Three bosons in a triple well, in one dimension

Three bosons (ħ = m = 1) move in the continuum on the whole line, in the potential v(x) = −4 exp(−(x + 2.25)²) − 4 exp(−(x − 0.25)²) − 4 exp(−(x − 2.25)²). They have the Rydberg-dressed repulsion w(r) = 1/[1 + r⁶]. E is the lowest level, and E′ the second level.

Bounds, including those on v and orbital energies, are rounded outwards (lower ones down, upper ones up). Gaps come from the printed numbers.

Cutting the line at ±6 with Neumann conditions can only lower E, and v ≥ −0.001 outside. With one, two or three particles out there, their repulsion dropped and the rest bounded as below, the energy is at least −6.230 − 0.001 = −6.231, −3.310 − 2 × 0.001 = −3.312 or −3 × 0.001 = −0.003. So a lower bound for |x| < 6 holds on the whole line, up to −6.231.

Inside the cuts, orbitals 1 to 3 have energies of at least −3.310, −2.872, −2.698. Dropping w gives E ≥ −3 × 3.310 = −9.930.

A preliminary trial state gives E ≤ −9. Bazley's inequality w ≥ P[P(w + c)⁻¹P]⁻¹P − c holds for any projection P and shift c > 0. If P keeps the orbital products with energy under the cutoff −9 + 3c, all others stay at or above −9, and a finite matrix gives the bound. Projected singly, the pairs in the orbitals (1,1,1), even or odd under exchange, would trade means for harmonic means:
pair | number | ⟨w⟩ | 1/⟨1/(w + 0.15)⟩ − 0.15
(1,1) even | 3 | 0.544 | 0.229
First order is about −9.930 + 3 × 0.544 ≈ −8.298. The cutoff −8.55 keeps seven states and gives −9.208. The best trial state's main configurations in the first eight orbitals have these uncertified weights.
orbitals | energy | in that matrix's lowest state | in the best trial state
(1,1,2) | −2 × 3.310 − 2.872 = −9.492 | 0.6961 | 0.6177
(1,1,3) | −2 × 3.310 − 2.698 = −9.318 | 0.1793 | 0.1743
(1,1,1) | −3 × 3.310 = −9.930 | 0.1032 | 0.1172
(2,2,3) | −2 × 2.872 − 2.698 = −8.442 | left out | 0.0284
(3,3,3) | −3 × 2.698 = −8.094 | left out | 0.0194
(2,2,2) | −3 × 2.872 = −8.616 | 0.0049 | 0.0133
(1,2,2) | −3.310 − 2 × 2.872 = −9.054 | 0.0150 | 0.0107
all others | – | 0.0015 | 0.0190

Rayleigh–Ritz with walls at ±6 gives upper bounds, and gaps are relative to w's effect, 0.923.
c | cutoff | Neumann states | lower | upper | gap | time
0.15 | −8.55 | 7 | −9.21 | −8.91 | 33% | 20 ms
0.7 | −6.9 | 17 | −9.033 | −8.997 | 3.9% | 30 ms
1.5 | −4.5 | 61 | −9.0114 | −9.0064 | 0.54% | 30 ms
3 | 0 | 255 | −9.0088 | −9.0070 | 0.20% | 50 ms
7 | 12 | 1248 | −9.00755 | −9.00731 | 0.026% | 0.67 s
So −9.00755 ≤ E ≤ −9.00731. Removing particles in turn leaves two particles in [−6.22920, −6.22918], costing 2.77811 to 2.77837, then one particle in [−3.30984, −3.30983], costing 2.91934 to 2.91937.

The same method encloses the other states.
state | bound without w (inside the cuts) | main orbitals and weight | lower | upper | minus E
second level | −9.492 | (1,1,1), 71% | −8.54167 | −8.54113 | [0.46564, 0.46642]
third level | −9.318 | (1,2,2), 87% | −8.25720 | −8.25681 | [0.75011, 0.75074]

Other repulsions give:
w | E | E′ − E
0.1/[1 + r⁶] | [−9.77114, −9.77111] | [0.36386, 0.36392]
0.25/[1 + r⁶] | [−9.55350, −9.55335] | [0.25224, 0.25247]
0.5/[1 + r⁶] | [−9.27490, −9.27456] | [0.17838, 0.17914]
1.5/[1 + r⁶] | [−8.8406, −8.8371] | [0.7960, 0.8065]